24 bosons on Haldane's sphere at 2l = 7 with V₀ and V₂ repulsion

N = 24 bosons share the 8 orbitals of one Landau level on a sphere, a finite shell with l = 7/2. That is one flux quantum above the value 2l = (1/3) N − 2 of the Read–Rezayi ν = 3 state. With n_m the number of pairs of angular momentum 2l − m (m even), and Haldane's pseudopotentials V_m as coefficients,
H = n₀ + n₂.
Bound the ground-state energy E.

Bounds are rounded outwards (lower ones down, upper ones up), and the certificate's constant down. Gaps come from the printed numbers.

The 4 numbers n_m ≥ 0 sum to 276. Spread evenly over the pair states they give 199.33, the mean energy of all 2,629,575 states. The occupations 12 0 0 0 0 0 0 12 of the L_z orbitals give E ≤ 138.55. An unrestricted condensate (30 ms) gives E ≤ 144.28. The best vector in 48,417 occupation states (2 s) gives E ≤ 136.57. Gaps to the best upper bound are given as shares of the 62.76 gained below that mean.

Minimizing ⟨H⟩ over mean n_m, under conditions that every state obeys, bounds E from below. The rank-k density multipole has the square G_k = 24 + 2 Σ R_k(m) n_m ≥ 0, where the 6j symbol in R_k(m) = 8(−1)^m{7/2 7/2 7−m; 7/2 7/2 k} makes it a polynomial in x = (7 − m)(8 − m)/31.5 − 1: R₁ = x, R₂ = (63 x² + 2 x − 21)/40.
With G₁ alone, the minimum 113.72 has n₀ ≈ 113.73 and n₄ ≈ 162.27, where R₁ ≈ 0.778, −0.619 and G₁ = 0. Dually, with rounded multipliers, every V_m ≥ 0.4431 + 0.7159 R₁, and Σ R_k n_m ≥ −12, so E ≥ 276·0.4431 − 12·0.7159 ≥ 113.70.
With G₁, …, G₄ alone, the minimum 126.33 has n₀ ≈ 126.33, n₄ ≈ 94.19 and n₆ ≈ 55.47, where R₄ ≈ 0.071, −0.437, 0.365 and G₁ = G₄ = 0. Dually, again with rounded multipliers, every V_m ≥ 0.4956 + 0.6259 R₁ + 0.2476 R₄, so E ≥ 276·0.4956 − 12·0.8735 ≥ 126.30.
Each row gives the bound, and the multipole that its minimum violates most, both from unrounded n_m.
conditions | E ≥ | gap | worst multipole | time
G_k, k ≤ 1 | 113.72 | 36% | G₄ = −102 | <1 ms
G_k, k ≤ 2 | 113.72 | 36% | G₄ = −102 | <1 ms
G_k, k ≤ 3 | 113.72 | 36% | G₄ = −102 | <1 ms
G_k, k ≤ 4 | 126.33 | 16% | all ≥ 0 | <1 ms

A rounded certificate for the full linear program subtracts
0.313 G₁ + 0.124 G₄
from H, leaving the constant −10.48800 and pair energies ≥ 0.49557. So E ≥ 276·0.49557 − 10.48800 ≥ 126.28. The best trial state's excess of 10.29 over that sits, by unrounded values, in G₄ (80%) and n₂ (20%). The unrounded certificate, which isn't printed, proves the stronger 126.33.

In all, 126.33 ≤ E ≤ 136.57, with the lower bound from the unrounded certificate.

The mean n_m at each optimum, and the structure factor from all the unrounded n_m (uncertified):
m | x | spread evenly | linear program | best trial
0 | 0.78 | 115.00 | 126.33 | 131.67
2 | −0.05 | 84.33 | 0 | 4.89
4 | −0.62 | 53.67 | 94.19 | 51.68
6 | −0.94 | 23.00 | 55.47 | 87.76
G_k/24 for k = 1, …, 7, linear program: 0, 10.03, 3.53, 0, 0.85, 3.53, 6.26.
Best trial: 0.00, 12.03, 0.53, 2.74, 0.92, 0.86, 7.61.

With the same H and other fluxes:
2l | E ≥ | E ≤
5 | 159.42 | 167.78
6 | 135.77 | 145.60
7 | 126.33 | 136.57
8 | 114.14 | 132.01
The cusp E(6) + E(8) − 2E(7) lies between −23.23 and 24.95, which leaves its sign open.